Ground-space overlaps and the gap of a 5-state chain with a matrix-product ground state

On an infinite chain with the states |0⟩, |1⟩, |2⟩, |3⟩, |4⟩, Ω has amplitudes ⋯A(s₁)A(s₂)⋯, where
A(0) = [[0,0,1], [−2,0,0], [0,1,0]]
A(1) = [[0,1,0], [0,0,2], [1,0,0]]
A(2) = [[0,1,0], [0,0,−1], [−1,0,0]]
A(3) = [[0,0,1], [−1,0,0], [0,−2,0]]
A(4) = [[1,0,0], [0,−1,0], [0,0,1]]
In H = Σhᵢ, each h projects 2 adjacent sites on the kernel of their density matrix in Ω. Bound the bulk gap Δ.

All bounds are rounded outwards (lower ones down, upper ones up). Percentages come from the printed bounds.

The entries of A(s₁)A(s₂) give the 2-site states that occur in Ω:
(1,1): |01⟩ − |02⟩ − 2|10⟩ − |13⟩ − 2|20⟩ − |23⟩ + |31⟩ − |32⟩ + |44⟩
(1,2): |00⟩ − 2|03⟩ − |14⟩ − |24⟩ + |30⟩ − 2|33⟩ + |41⟩ + |42⟩
(1,3): |04⟩ + 2|11⟩ − |12⟩ + 2|21⟩ − |22⟩ + |34⟩ + |40⟩ + |43⟩
(2,1): −2|04⟩ + 2|11⟩ − 2|12⟩ − |21⟩ + |22⟩ − |34⟩ + 2|40⟩ + |43⟩
(2,2): −2|01⟩ − 2|02⟩ + 2|10⟩ − 4|13⟩ − |20⟩ + 2|23⟩ − |31⟩ − |32⟩ + |44⟩
(2,3): −2|00⟩ − 2|03⟩ + 2|14⟩ − |24⟩ − |30⟩ − |33⟩ − 2|41⟩ + |42⟩
(3,1): −2|00⟩ − |03⟩ + |14⟩ − |24⟩ + 4|30⟩ + 2|33⟩ + |41⟩ − |42⟩
(3,2): −|04⟩ + |11⟩ + |12⟩ − |21⟩ − |22⟩ + 2|34⟩ + |40⟩ − 2|43⟩
(3,3): 2|01⟩ − |02⟩ + |10⟩ + |13⟩ − |20⟩ − |23⟩ − 4|31⟩ + 2|32⟩ + |44⟩
They span 9 of 25 dimensions. Products of length 2 span all 3×3 matrices and 3 sites have exactly 9 zero-energy states. So on any longer stretch those differ only by their end indices, and Ω is the infinite chain's only one.

Lower bounds. Let εₘ be the least nonzero level of m consecutive terms with open ends. Terms more than 1 apart commute, so their products are ≥ 0, and ‖h‖ ≤ 1. Squaring the block and adding its translates, as Knabe did, then gives Δ ≥ (mεₘ − 1)/(m − 1), which no length below makes positive. A semidefinite program also finds a γ for which H² − γH splits into positive m-term pieces and positive distant products, so Δ ≥ γ.
m | largest matrix | εₘ ≥ | unknowns in the program | γ | seconds
2 | 42 | 0.1428 | 51 | fails (≈ −0.38) | 0.04
3 | 209 | 0.1696 | 2301 | 0.140 | 5

The transfer map E(X) = ΣA(s)XA(s)ᵀ is [[1,2,2], [5,1,5], [2,5,1]] on X₁₁,X₂₂,X₃₃ and [[−1,1,−3], [0,−1,3], [0,−1,1]] on X₁₂,X₂₃,X₃₁ (likewise transposed). From (x + 4)(x + 1)³(x − 8)(x² + 2)² = 0 its top eigenvalue is λ = 8, with left eigenvector L = diag(1, 1, 1) and right R = diag(8, 15, 13). The next in modulus is −4, so the correlation length is 1.44.

Inner products of n-site ground states are entries of Eⁿ, here block by block:
E²: [[15,14,14], [20,36,20], [29,14,30]]; [[1,1,3], [0,−2,0], [0,0,−2]]
E³: [[113,114,114], [240,176,240], [159,222,158]]; [[−1,−3,3], [0,2,−6], [0,2,−2]]
They fix δ = ‖G_XY G_YZ − G_XYZ‖, where G projects on the zero-energy states of adjacent stretches X, Y, Z. Following Fannes, Nachtergaele and Werner, cover the chain by blocks XY of m terms, s = |X| = |Z| sites apart. Each is at least εₘ(1 − G), and those projectors add up to an operator with gap at least 1 − 2δ. Averaging over the s placements gives Δ ≥ (s/m)εₘ(1 − 2δ):
2+1+2 sites: δ ≤ 0.726, no bound
2+2+2 sites: δ ≤ 0.279, Δ ≥ (2/3)·0.1696·0.442 ≥ 0.0499
Nachtergaele's martingale method instead sorts an excitation by the leftmost site Z at which it leaves the ground space. If YZ has n sites and m terms, X is infinite and δ√n < 1, then Δ ≥ εₘ(1 − δ√n)²/m:
∞+2+1 sites: δ ≤ 0.281, δ√3 ≤ 0.487, Δ ≥ 0.1428·0.513²/2 ≥ 0.0187
∞+3+1 sites: δ ≤ 0.138, δ√4 ≤ 0.276, Δ ≥ 0.1696·0.724²/3 ≥ 0.0296

One site has density matrix [[60,0,0,−1,0], [0,75,−19,0,0], [0,−19,36,0,0], [−1,0,0,81,0], [0,0,0,0,36]]/288. A single mode Σₓe^(ikx)(Oₓ − ⟨O⟩)Ω is orthogonal to Ω, so Δ is at most its energy f/S, where f and S are the Fourier sums over all x of ⟨O₀†HOₓ⟩ and of the connected Cₓ = ⟨O₀†Oₓ⟩. Cₓ and S come from unrounded values. The 9 best distinct bounds from the |s⟩⟨t|, with k the best multiple of π/2 or π/3 for each O:
O | ⟨O⟩ | C₀, C₁, C₂ | f | k | S | Δ ≤
|0⟩⟨2| | 0 | 1/8, 59/2304, 43/18432 | 0.1464 + 0.008068 cos k | 0 | 0.1789 | 0.864
|0⟩⟨3| | −1/288 | 0.281, −0.0156, 0.00997 | 0.3510 − 0.001450 cos k | π | 0.3536 | 0.997
|1⟩⟨1| | 25/96 | 0.193, −229/9216, 61/4608 | 0.2551 − 0.03967 cos k | π | 0.2957 | 0.997
|1⟩⟨2| | −19/288 | 0.121, −0.0152, 0.0107 | 0.1385 + 0.002121 cos k | π | 0.1958 | 0.697
|1⟩⟨4| | 0 | 1/8, −59/2304, 1/6144 | 0.1352 − 0.02485 cos k | π | 0.1749 | 0.916
|3⟩⟨0| | −1/288 | 0.208, −0.0156, 0.00997 | 0.226 − 0.00392 cos k | π | 0.281 | 0.819
|3⟩⟨2| | 0 | 1/8, −1/48, 43/9216 | 0.12046 − 0.0043760 cos k | π | 0.17809 | 0.701
|3⟩⟨3| | 9/32 | 207/1024, −103/3072, 103/6144 | 0.2169 − 0.01366 cos k | π | 0.3363 | 0.686
|3⟩⟨4| | 0 | 1/8, −55/2304, −1/512 | 0.1236 − 0.03737 cos k | 2π/3 | 0.1529 | 0.931
Optimizing a plane wave of one tensor that replaces the A's on 1, 2, 3 sites (36, 180, 900 parameters, 4 s) gives Δ ≤ 0.161, 0.153, 0.152 at k = π.

So 0.140 ≤ Δ ≤ 0.152, a width of 7.9% of the upper bound. Overlapping blocks reach 33% of the upper bound, and the martingale method 19%.